The best order of 5 unequal ions in a quartic well

5 classical particles move on the x axis: 1 of kind A (charge q = 1, trap energy 0.25x⁴), 2 of kind B (charge q = 2, trap energy 0.5x⁴), 1 of kind C (charge q = 4, trap energy x⁴) and 1 of kind D (charge q = 9, trap energy 2.25x⁴). A pair at distance r adds qq′/r. Find the order in the ground state, and enclose its energy E₀.

Bounds, including the cost of other orders, are rounded outwards (lower ones down, upper ones up), and the closest rival's energy down and its slack up. Percentages come from the printed bounds.

In a fixed order each pair energy is convex in x′ − x, so it lies above its tangent at trial positions, a constant force qq′/r². The particles then decouple. With G the net force on one from the others, minimizing qx⁴/4 − Gx gives E ≥ E_trial − Σ [qx⁴/4 − Gx + ¾(G⁴/q)^(1/3)] for that whole order. Take ACBBD at −2.14, −1.43, −0.6, 0.11, 1.35. For each later particle, a row gives the distance, the pair energy and the force on that particle.
A₁ | 0.71, 5.6338, 7.935 | 1.54, 1.2987, 0.843 | 2.25, 0.8889, 0.395 | 3.49, 2.5788, 0.739
C₂ | 0.83, 9.6386, 11.613 | 1.54, 5.1948, 3.373 | 2.78, 12.9496, 4.658
B₃ | 0.71, 5.6338, 7.935 | 1.95, 9.2308, 4.734
B₄ | 1.24, 14.5161, 11.707
particle | G | qx³ | slack
A₁ | −9.912 | −9.8 | 0.000453
C₂ | −11.709 | −11.697 | 3.02×10⁻⁶
B₃ | −0.213 | −0.432 | 0.0127
B₄ | −0.004 | 0.003 | 0.000891
D₅ | 21.838 | 22.143 | 0.000950
The rows' pair energies sum to 10.4002 + 27.783 + 14.8646 + 14.5161, and the trap adds 16.9631. The minimum for ACBBD is therefore in [84.512, 84.527].

trial for ACBBD | lower | upper | gap/E₀
equal spacing 0.9 from −2.3, matched to the equilibrium | 57 | 88 | 37%
equilibrium rounded to 0.1 | 83.93 | 84.66 | 0.86%
equilibrium rounded to 0.01 | 84.512 | 84.527 | 0.018%
equilibrium rounded to 0.001 | 84.5224 | 84.5259 | 0.0041%

The closest rival, BCBAD, taken at −1.98, −1.167, −0.307, 0.284, 1.345, has the unbalanced forces −0.026, 0.039, −0.018, −0.002, 0.025, so it can't go below its energy less its slack, 84.5895 − 0.0004 = 84.5891. Certifying all 30 orders (up to reflection) at their equilibria, in interval arithmetic, took 0.04 s. The table has the lowest 14 and the highest two.
rank | order | spacings | E, at least
1 | ACBBD | 0.71, 0.83, 0.71, 1.24 | 84.52583
2 | BCBAD | 0.81, 0.86, 0.59, 1.06 | 84.5895
3 | CBBAD | 0.81, 0.66, 0.58, 1.04 | 84.718
4 | BCABD | 0.81, 0.71, 0.57, 1.23 | 84.720
5 | CBABD | 0.80, 0.53, 0.55, 1.21 | 84.911
6 | CABBD | 0.66, 0.52, 0.69, 1.22 | 84.973
7 | ABCBD | 0.54, 0.80, 0.92, 1.26 | 85.006
8 | ADBCB | 1.03, 1.30, 0.91, 0.83 | 85.134
9 | ADBBC | 1.02, 1.27, 0.70, 0.83 | 85.143
10 | BBCAD | 0.63, 0.82, 0.79, 1.10 | 85.189
11 | BACBD | 0.51, 0.66, 0.91, 1.26 | 85.213
12 | ABBCD | 0.53, 0.62, 0.85, 1.52 | 85.84
13 | BBACD | 0.62, 0.51, 0.70, 1.50 | 85.97
14 | ADCBB | 1.03, 1.57, 0.85, 0.64 | 85.99
29 | ABBDC | 0.54, 0.65, 1.25, 1.42 | 88.58
30 | BABDC | 0.51, 0.52, 1.24, 1.42 | 88.82
The first equilibrium's energy is at most 84.52584. So 84.52583 ≤ E₀ ≤ 84.52584, and the ground state is ACBBD. Any inequivalent order costs at least 0.063 more, about 0.075% of E₀.